Anticommuting sets for the XXZ model on an infinite stub chain

Each site has a spin ½ with Pauli matrices X, Y, Z, and a string is a product of these. H is the sum of h over all shifts of the site numbers by multiples of 3. Enclose the ground-state energy per cell, e₀, for
  (a) h = −3X₁X₂ − 3Y₁Y₂ − 3X₁X₃ − 3Y₁Y₃ − 2X₃X₄ − 2Y₃Y₄ + Z₁Z₂ + 3Z₁Z₃ + Z₃Z₄
  (b) h = X₁X₂ + Y₁Y₂ + X₁X₃ + Y₁Y₃ + 4X₃X₄ + 4Y₃Y₄ − 2Z₁Z₂ − Z₁Z₃ + 2Z₃Z₄

Bounds are rounded outwards (lower ones down, upper ones up). Percentages come from the rounded numbers as printed.

(a) Giving each term its own lowest eigenvalue, e₀ ≥ −21. After averaging the state over shifts, a string and its shifts have the same mean. These terms anticommute:
  X₁X₂ with Y₁Y₃, Z₁Z₃
  Y₁Y₂ with X₁X₃, Z₁Z₃
  X₁X₃ with Y₃Y₄, Z₁Z₂, Z₃Z₄
  Y₁Y₃ with X₃X₄, Z₁Z₂, Z₃Z₄
  X₃X₄ with Z₁Z₃, Y₄Y₅, Y₄Y₆, Z₄Z₅, Z₄Z₆
  Y₃Y₄ with Z₁Z₃, X₄X₅, X₄X₆, Z₄Z₅, Z₄Z₆
  Z₃Z₄ with X₄X₅, Y₄Y₅, X₄X₆, Y₄Y₆
A sum Σ aP of mutually anticommuting strings squares to Σ a², so it is at least −√(Σ a²). Splitting the terms into such groups,
  −2X₃X₄ + Z₄Z₅ − 3Y₄Y₆ ≥ −√(4 + 1 + 9) = −√14
  Z₃Z₄ − 3Y₄Y₅ − 3X₄X₆ ≥ −√(1 + 9 + 9) = −√19
  −2Y₃Y₄ − 3X₄X₅ + 3Z₄Z₆ ≥ −√(4 + 9 + 9) = −√22
and e₀ ≥ −√14 − √19 − √22 ≥ −12.7910.

Putting a = ⟨P⟩ gives Σ⟨P⟩² ≤ 1 on any such set. These inequalities can be added with weights, even where the sets overlap. The weighted sets
  3 × {Z₃Z₄, Y₄Y₅, X₄X₆}
  1 × {X₃X₄, Y₄Y₅, Z₄Z₆}
  3 × {Y₃Y₄, X₄X₅, Z₄Z₆}
  2 × {X₃X₄, Y₄Y₆, Z₄Z₅}
  1 × {Z₃Z₄, X₄X₅, Y₄Y₆}
add up to 4⟨X₁X₂⟩² + 4⟨Y₁Y₂⟩² + 3⟨X₁X₃⟩² + 3⟨Y₁Y₃⟩² + 3⟨X₃X₄⟩² + 3⟨Y₃Y₄⟩² + 2⟨Z₁Z₂⟩² + 4⟨Z₁Z₃⟩² + 4⟨Z₃Z₄⟩² ≤ 10. By Cauchy–Schwarz, with each squared coupling divided by its coefficient in that sum,
  ⟨h⟩² ≤ 10·(9/4 + 9/4 + 9/3 + 9/3 + 4/3 + 4/3 + 1/2 + 9/4 + 1/4) = 485/3,
so e₀ ≥ −12.7149.

For an upper bound, start from the uniform mixture with Y₁Y₂ = Y₁Y₃ = Y₃Y₄ = 1, repeated every three sites. With c = cos θ and s = sin θ, U = exp(iθG/2) has U†PU = cP + i·sPG if P anticommutes with G. Apply U, with all its repeats, in turn for
  G = Z₁Y₂X₃, c₁ = 21/29, s₁ = 20/29
  G = Z₁X₂Y₃, c₂ = 15/17, s₂ = 8/17
  G = X₃Z₄Y₅, c₃ = 40/41, s₃ = 9/41
Only products of the fixed strings have nonzero means in the starting state, so ⟨X₁X₂⟩ = s₂ = 8/17, ⟨Y₁Y₂⟩ = c₁c₃ = 840/1189, ⟨X₁X₃⟩ = s₁c₃ = 800/1189, ⟨Y₁Y₃⟩ = c₂c₃² = 24000/28577, ⟨X₃X₄⟩ = c₁s₃ = 189/1189, ⟨Y₃Y₄⟩ = c₁²c₂ = 6615/14297, ⟨Z₁Z₂⟩ = −c₁s₂c₃ = −6720/20213, ⟨Z₁Z₃⟩ = −s₁c₂c₃ = −12000/20213, ⟨Z₃Z₄⟩ = −c₁c₂s₃ = −2835/20213. This gives ⟨h⟩ = −3·(8/17) − 3·(840/1189) − 3·(800/1189) − 3·(24000/28577) − 2·(189/1189) − 2·(6615/14297) − 6720/20213 + 3·(−12000/20213) − 2835/20213 ≤ −11.5662.

Hence −12.7149 ≤ e₀ ≤ −11.5662, a gap of 9.9% of the trial energy's depth below the spectrum's mean (at 0). A ring of 12 sites gives −11.962 (uncertified).

(b) Term by term, e₀ ≥ −17. Grouping the terms,
  4X₃X₄ − 2Z₄Z₅ + Y₄Y₆ ≥ −√(16 + 4 + 1) = −√21
  2Z₃Z₄ + Y₄Y₅ + X₄X₆ ≥ −√(4 + 1 + 1) = −√6
  4Y₃Y₄ + X₄X₅ − Z₄Z₆ ≥ −√(16 + 1 + 1) = −3√2
and e₀ ≥ −3√2 − √6 − √21 ≥ −11.2748.

The weighted sets
  3 × {Z₃Z₄, Y₄Y₅, X₄X₆}
  2 × {Y₃Y₄, X₄X₆, Z₄Z₅}
  1 × {X₃X₄, Y₄Y₅, Z₄Z₆}
  4 × {Y₃Y₄, X₄X₅, Z₄Z₆}
  5 × {X₃X₄, Y₄Y₆, Z₄Z₅}
add up to 4⟨X₁X₂⟩² + 4⟨Y₁Y₂⟩² + 5⟨X₁X₃⟩² + 5⟨Y₁Y₃⟩² + 6⟨X₃X₄⟩² + 6⟨Y₃Y₄⟩² + 7⟨Z₁Z₂⟩² + 5⟨Z₁Z₃⟩² + 3⟨Z₃Z₄⟩² ≤ 15. By Cauchy–Schwarz,
  ⟨h⟩² ≤ 15·(1/4 + 1/4 + 1/5 + 1/5 + 16/6 + 16/6 + 4/7 + 1/5 + 4/3) = 1751/14,
so e₀ ≥ −11.1836.

For an upper bound, take the state (unnormalized, with Z = 1 on ↑), repeated every three sites:
  |↑↑↓⟩ − 5|↑↓↑⟩ − 5|↑↓↓⟩ + 6|↓↑↑⟩ + 4|↓↑↓⟩ − |↓↓↑⟩ on sites 3, 4 and 5, with ⟨X₃⟩ = ⟨Z₄Z₅⟩ = 9/52, ⟨Y₃⟩ = ⟨Y₄⟩ = 0, ⟨Z₃⟩ = −1/52, ⟨X₄⟩ = −11/52, ⟨Z₄⟩ = 1/52, ⟨X₃X₄⟩ = ⟨Y₃Y₄⟩ = ⟨Z₃Z₄⟩ = −25/26, ⟨X₄X₅⟩ = ⟨Y₄Y₅⟩ = −9/52
A term's mean is the product of its parts' means in the blocks. This gives ⟨h⟩ = −9/52 − 9/52 + (−11/52)·(9/52) + 4·(−25/26) + 4·(−25/26) − 2·(9/52) − (1/52)·(−1/52) + 2·(−25/26) ≤ −10.3439.

Hence −11.1836 ≤ e₀ ≤ −10.3439, a gap of 8.1% of the trial energy's depth below the spectrum's mean (at 0). A ring of 12 sites gives −10.521.